A moment bootstrap for the t–J model on a chain with triangles and three sites per cell at n = 2/3

Spin-½ electrons move on an infinite one-dimensional lattice with sites A, B and C in each cell, and the operators c are projected so that no site is doubly occupied. Each cell's bonds, with the far end's cell offset in brackets, are of three types:
  α: A–C, A–C(1)
  β: B–C
  γ: C–C(1)
Coordination numbers are 2 for A, 1 for B, and 5 for C.

  H = Σ_bonds [−t T_ij + J(S_i·S_j − (1/4) n_i n_j)],

with T_ij = Σ_σ (c†_iσ c_jσ + h.c.), n_i = n_i↑ + n_i↓ and S_i the spin at i. Here t = 1 and J = 0.3. There are n = 2/3 electrons per site, or 2 per cell, and e is the ground-state energy per site. Which families of operators raise the lower bound on e most?

Bounds on e are rounded outwards (lower ones down, upper ones up). Gaps and percentages come from the rounded bounds.

For any operators O_a, the matrix ⟨O_a† O_b⟩ is positive semidefinite. The expectation values (moments) of a ground state averaged over the symmetries of H obey this. So the least energy of all symmetric moments that do, and that have the given density, is a lower bound, which a sum of squares certifies. Sites are named by position, so B1 is site B of cell 1. The equations of motion
  [c↑(A0), H] = −[c↑(C0) + c↑(C1)] − 0.075 [n(C0) + n(C1)] c↑(A0) + 0.15([S(C0) + S(C1)]·σ c(A0))↑ + 0.5 n(A0) [c↑(C0) + c↑(C1)] − (S(A0)·σ [c(C0) + c(C1)])↑,
  [c↑(B0), H] = −c↑(C0) − 0.075 n(C0) c↑(B0) + 0.15(S(C0)·σ c(B0))↑ + 0.5 n(B0) c↑(C0) − (S(B0)·σ c(C0))↑,
  [c↑(C1), H] = −[c↑(A0) + c↑(C0) + c↑(A1) + c↑(B1) + c↑(C2)] − 0.075 [n(A0) + n(C0) + n(A1) + n(B1) + n(C2)] c↑(C1) + 0.15([S(A0) + S(C0) + S(A1) + S(B1) + S(C2)]·σ c(C1))↑ + 0.5 n(C1) [c↑(A0) + c↑(C0) + c↑(A1) + c↑(B1) + c↑(C2)] − (S(C1)·σ [c(A0) + c(C0) + c(A1) + c(B1) + c(C2)])↑
suggest which O to try, with σ the Pauli matrices.

Positive density matrices on single bonds, kept throughout, give e ≥ −1.1399. At that optimum the amplitudes g = ⟨c†_i↑ c_j↑⟩ around site C have Σg² = 2 × 0.2167² + 0.1246² + 2 × 0.2500² ≈ 0.234, above Pauli's limit ⟨n↑⟩(1 − ⟨n↑⟩) = 0.250 × 0.750 ≈ 0.188. Operators are taken from windows: those of radius 0 to 3, counted in bonds, around the sites A0 B0 C0 C1 hold 4, 9, 15 and 21 sites. Taking as O every c_i and c†_i in the largest window gives −0.9570. That optimum has Σg² = 2 × 0.169² + 0.174² + 2 × 0.104² ≈ 0.109. The site is empty, spin up or spin down with probabilities 0.376, 0.312 and 0.312, and Cauchy–Schwarz limits Σg² to 0.376 × 0.312 ≈ 0.117. With windows of radius 0, 1, 2 and 3 this bound is −1.1265, −0.9574, −0.9570 and −0.9570.

Upper bounds come from trial states. Uncorrelated sites, filled at random, have energy −2/45. A Fermi sea with one fixed spin direction on each site (a net spin of 0.33 per site) gives e ≤ −0.6104. Matrix-product states of bond dimension 16, 40 and 100 give e ≤ −0.7055, −0.7064 and −0.7065. A gap is the distance from a lower bound to −0.7065, relative to the energy −2/45 + 0.7065 ≈ 0.6621 gained over the uncorrelated sites.

Each round now tries every remaining family and keeps the best. One-site operators fill the window of radius 1, and the others that of radius 0, which has 4 bonds. Here a pair i, j is a bond; a triple i, j, k is any three connected sites; l is two bonds from i; ñ_i = n_i − 2/3. Adjoints and all spin components are included. The 5-site ρ is the density matrix of the sites A0 B0 C0 B1 C1. A ground state also has ⟨[H, O]⟩ = 0, which is tried for number-conserving O of low degree whose equation needs no new moments. Each entry is the rise of the rounded lower bound, in percent of the distance 0.2505 from −0.9570 to the upper bound, and 0 stands for anything under 0.05.
family | new moments at first | round 1 | round 2 | round 3 | round 4 | round 5 | round 6
{n_i, S_i, c†_i c_j} | 62 | 43.3 | 1.8 | 0 | 0 | 0 | 0
c_i c_j | 10 | 0 | 0.8 | 0 | 0 | 0 | 0
ñ_i c_j | 84 | 33.0 | 2.9 | 0.7 | kept | kept | kept
S_i c_j | 93 | 73.5 | kept | kept | kept | kept | kept
S_i S_j | 9 | 0.4 | 0 | 0 | 0 | 0 | 0
ñ_i ñ_j | 6 | 0 | 0 | 0 | 0 | 0 | 0
ñ_i ñ_j c_k | 149 | 7.7 | 1.9 | 0.4 | 0.5 | kept | kept
c_i c_j c_k | 42 | 0 | 0 | 0 | 0 | 0 | 0
c_i c_l | 6 | 0 | 0 | 0 | 0 | 0 | 0
S_i c_l | 80 | 0.4 | 0.6 | 0.4 | 0.3 | 0.3 | kept
S_i S_l | 5 | 0 | 0 | 0 | 0 | 0 | 0
5-site ρ | 317 | 36.5 | 3.2 | kept | kept | kept | kept
⟨[H, O]⟩ = 0 | 0 | no equations | no equations | 0.2 | 0.3 | 0.2 | 0.2
Once S_i c_j is in, the gain from c_i c_j grows from 0% to 0.8%. Most of what {n_i, S_i, c†_i c_j} offered in round 1 is also supplied by S_i c_j. Most of what 5-site ρ offered in round 1 is also supplied by S_i c_j.

In the ladder each row adds to those above it. The last columns are some uncertified means at one optimum. Sums and limits use their unrounded values.
added | moments | largest matrix | seconds for this solve alone | lower bound | gap | T_ij on α | S_i·S_j on α | T_ij on β | T_ij on γ | S_i·S_j on γ | Σg² | its Cauchy–Schwarz limit
bonds only | 12 | 2 | <0.1 | −1.1399 | 65% | 0.867 | −0.093 | 0.498 | 1.000 | 0.000 | 0.234 | 0.125
c_i | 47 | 21 | <0.1 | −0.9570 | 38% | 0.675 | −0.241 | 0.694 | 0.417 | −0.312 | 0.109 | 0.117
S_i c_j | 140 | 29 | <0.1 | −0.7729 | 10% | 0.625 | −0.097 | 0.474 | 0.392 | −0.070 | 0.082 | 0.123
5-site ρ | 427 | 30 | 0.3 | −0.7648 | 8.8% | 0.606 | −0.104 | 0.473 | 0.400 | −0.080 | 0.080 | 0.123
ñ_i c_j | 490 | 37 | 0.4 | −0.7630 | 8.5% | 0.602 | −0.107 | 0.472 | 0.403 | −0.079 | 0.079 | 0.123
ñ_i ñ_j c_k | 609 | 46 | 0.5 | −0.7617 | 8.3% | 0.602 | −0.107 | 0.464 | 0.403 | −0.082 | 0.079 | 0.123
S_i c_l | 670 | 50 | 0.7 | −0.7609 | 8.2% | 0.600 | −0.110 | 0.469 | 0.402 | −0.082 | 0.079 | 0.123
⟨[H, O]⟩ = 0 | 670 | 50 | 0.7 | −0.7605 | 8.2% | 0.603 | −0.109 | 0.465 | 0.403 | −0.077 | 0.079 | 0.124
all the others at once | 717 | 50 | 0.9 | −0.7604 | 8.1% | 0.601 | −0.110 | 0.468 | 0.403 | −0.077 | 0.079 | 0.124
A spin with five neighbours has Σ_j S_i·S_j ≥ −1.75. In the row 'c_i', site C holds a spin with probability 0.624, which allows −1.092, yet the sum is −1.333. The later rows respect this to 0.01 at that site.

From the bound −0.7605 after round 6, leaving out c_i costs 0.1104; S_i c_j costs 0.0462; ñ_i c_j costs 0.0020; 5-site ρ costs 0.0017; ñ_i ñ_j c_k costs 0.0012; S_i c_l costs 0.0006; ⟨[H, O]⟩ = 0 costs 0.0004.

The gap 0.0539 of the best bound splits among the terms of H by the difference of their uncertified means:
term | coefficient per site | mean in the bound | in the best trial state | part of the gap
T_ij on α bonds | −2/3 | 0.6008 | 0.5061 | 0.0631
S_i·S_j on α bonds | 0.2 | −0.1096 | −0.1033 | 0.0013
n_i n_j on α bonds | −0.05 | 0.2615 | 0.3193 | −0.0029
T_ij on β bonds | −1/3 | 0.4681 | 0.5562 | −0.0294
S_i·S_j on β bonds | 0.1 | −0.0961 | −0.0966 | −0.0001
n_i n_j on β bonds | −0.025 | 0.4067 | 0.3499 | 0.0014
T_ij on γ bonds | −1/3 | 0.4034 | 0.3518 | 0.0172
S_i·S_j on γ bonds | 0.1 | −0.0768 | −0.0448 | 0.0032
n_i n_j on γ bonds | −0.025 | 0.2749 | 0.2791 | −0.0001
These approximate parts add up to 0.0537.

Result: −0.7604 ≤ e ≤ −0.7065, a gap of 8.1%. The best mean-field energy found, −0.6104, is too high by 0.0961 to 0.1500.